Error bounds on the spatial extent of HPP

HPP lies in the yz plane, with z pointing from P to P′ and H on the +y side. It has P–H = 1.44 Å, P–P′ = 2.01 Å and ∠HPP′ = 98°. Ĥ is the Coulomb Hamiltonian of 9 electrons (22 more are frozen) in 8 orbitals: 10a′² 11a′² 12a′² 3a″² 13a′¹ of Hartree–Fock (ROHF) in cc-pVDZ, and the 3 virtual combinations closest to the STO-3G space. Its rounded integrals define a finite-basis problem, not the continuum one. Energies are in mEh, with totals counted from E(ROHF) = −682.016 Eh. The spin-averaged Fock levels are 10a′ −669 (48% on P′), 11a′ −482 (48% on P), 12a′ −393 (58% on P), 3a″ −357 (51% on P), 13a′ −156 (94% on P′), 4a″ 108 (51% on P′), 14a′ 382 (55% on P) and 15a′ 432 (51% on P). Percentages are uncertified weights of orbitals on atoms and, below, of vectors in excitations i → a of the ROHF determinant (only the largest are listed).

ψ is the lowest of 1204 ²A′ states (in Cs), and A is the spatial extent, Σr² over the 9 active electrons, about the centre of nuclear charge (in a₀²). Operators are projected on these states. Enclose ⟨A⟩ in ψ from the means E, a and standard deviations σ, Δ of Ĥ, A in trial states φ: configuration interaction truncated by excitation rank. A sharp floor under the second level may be used. Bounds are rounded outwards. Widths are taken from the printed bounds; other table entries, intermediate steps and diagnostics use unrounded values.

As an exception, ratios quoted in the text come from the printed numbers. Bounds on sin θ are rounded up, and the worst-case cos θ down.

The one-electron matrix of A has the rounded eigenvalues 4.43, 7.3, 8, 8.82, 10.1, 10.87, 12.95, 14.47. Filling the unrounded ones from either end with 5 up spins and 4 down spins gives A₋ = 67.2 ≤ A ≤ A₊ = 105.7. Shell by shell, ROHF gives 2×10.468 (10a′) + 2×10.653 (11a′) + 2×11.349 (12a′) + 2×8.761 (3a″) + 10.588 (13a′) ≈ 93.05. The determinant's Δ² = 2×3.19² (10a′ → 15a′) + 2×2.60² (11a′ → 14a′) + 2×1.68² (10a′ → 14a′) + 2×1.39² (11a′ → 15a′) + 2×0.954² (12a′ → 15a′) + 1.09² (11a′ → 13a′) + … ≈ 6.92², and its σ² = 248² is 16% 3a″² → 4a″², 14% 12a′ 3a″ → 4a″ 14a′ and 7.5% 12a′ 3a″ → 4a″ 15a′. The second ²A′ level (86% 12a′ → 13a′), rounded down, is β = 55. A verified Cholesky factorization of Ĥ − β plus a rank-one term proves that only ψ lies below it (this step needs the whole matrix, and is not timed below).

Write ψ = φ cos θ + χ sin θ, with χ ⊥ φ. Any admixture of levels above β adds to the spread of φ's energy, so (Temple, Eckart) tan θ ≤ σ/(β − E), which for CISD is 74.62/(55 + 59.0): at worst, sin θ = 0.5477 and cos θ = 0.8366. If B ⪰ 0 has mean b in φ, Cauchy–Schwarz gives ⟨B⟩ ≥ ⟨ψ|B|φ⟩²/b ≥ (b cos θ − Δ sin θ)²/b for a positive bracket (Weinhold). Here a = 92.61 and Δ = 6.523. For B = A − 67.2 the bracket is 25.41×0.8366 − 6.523×0.5477 = 17.69, so ⟨A⟩ ≥ 67.2 + 17.69²/25.41 ≈ 79.5. For B = 105.7 − A the bracket is 13.09×0.8366 − 6.523×0.5477 = 7.38, so ⟨A⟩ ≤ 105.7 − 7.38²/13.09 ≈ 101.6.

The same steps for each trial state, with the milliseconds taken to find it, give:
φ | dimension | ms | E | σ | a | Δ | sin θ ≤ | lower | upper
ROHF | 1 | <0.1 | 0.0 | 248 | 93.05 | 6.92 | 0.977 | A₋ | A₊
CIS | 20 | 0.2 | −2.0 | 247 | 93.05 | 6.90 | 0.975 | A₋ | A₊
CISD | 148 | 1 | −59.0 | 74.6 | 92.61 | 6.52 | 0.548 | 79.5 | 101.6
CISDT | 504 | 11 | −60.0 | 62.7 | 92.63 | 6.50 | 0.479 | 81.7 | 100.4
CISDTQ | 936 | 65 | −62.1 | 11.7 | 92.58 | 6.48 | 0.0992 | 91.0 | 94.0
CISDTQ5 | 1154 | 130 | −62.2 | 6.58 | 92.58 | 6.48 | 0.0561 | 91.7 | 93.4
CISDTQ56 | 1201 | 140 | −62.2 | 0.323 | 92.581 | 6.48 | 0.00276 | 92.544 | 92.617

The ROHF value, 93.0495, is first excluded by CISDTQ56, and that proves that correlation in this space lowers ⟨A⟩ by 0.432 to 0.506 a₀². The width at CISDTQ56 is 16% of 0.468, the distance from ROHF's 93.049 to the uncertified true 92.581.

Diagonalization (uncertified) gives E₀ = −62.18 and ⟨A⟩ = 92.5807, and locates the slack. For some of the trial states, the table compares the bound on sin θ that an exact E₀ would allow with the true value, and then shows what the error χ is made of and how much it changes ⟨A⟩:
φ | E − E₀ | Eckart's √((E − E₀)/(β − E₀)) | true sin θ | χ | unsigned cosine of χ and (A − a)φ | linear term, sin 2θ ⟨χ, Aφ⟩ | ⟨A⟩ − a
CISD | 3.2 | 0.17 | 0.048 | 54% quadruples | 0.032 | −0.020 | −0.031
CISDT | 2.2 | 0.14 | 0.038 | 88% quadruples | 0.077 | −0.038 | −0.045
CISDTQ | 0.056 | 0.022 | 0.0050 | 73% 5-fold excitations | 0.0046 | −0.00030 | −0.00050
CISDTQ5 | 0.016 | 0.012 | 0.0024 | 98% 6-fold excitations | 0.016 | −0.00049 | −0.00054
CISDTQ56 | 3.3×10⁻⁵ | 0.00053 | 0.00010 | 99% 7-fold excitations | 0.0024 | −3.2×10⁻⁶ | −3.3×10⁻⁶

At CISDT, the bound on sin θ is 13 times the truth: it allows for an error only 117 above E₀, while the root-mean-square excitation is 1670. For CISDT, (A − a)φ is 92% singles and χ mainly quadruples, and taking the two as parallel overstates the linear term 13-fold.

With CISDTQ56's sin θ ≤ 0.00276, other observables are bounded too:
observable | range | ROHF | a | Δ | lower | upper
dipole moment μ_z, Σqz over all charges q, about the centre of nuclear charge (in D) | [−32.8, 38.8] | −0.141 | −0.286 | 7.02 | −0.325 | −0.246
occupation of 4a″, the number of electrons in that orbital | [0, 2] | 0 | 0.0843 | 0.372 | 0.0822 | 0.0865

Varying P–P′, with new orbitals, CISDTQ56 gives:
P–P′ | β − E | σ | sin θ ≤ | range | a | Δ | lower | upper
1.70 Å | 126 | 0.232 | 0.00185 | [58.8, 95.4] | 82.916 | 5.64 | 82.895 | 82.937
2.01 Å | 117 | 0.323 | 0.00276 | [67.2, 105.7] | 92.581 | 6.48 | 92.544 | 92.617
2.40 Å | 104 | 0.354 | 0.00340 | [79.1, 120] | 105.00 | 7.48 | 104.94 | 105.05
2.70 Å | 91 | 0.307 | 0.00340 | [88.4, 133.5] | 115.54 | 8.16 | 115.48 | 115.60
3.20 Å | 73 | 0.207 | 0.00283 | [106.8, 160.6] | 136.83 | 9.16 | 136.78 | 136.89

So ⟨A⟩ rises at each step from 1.70 Å to 3.20 Å.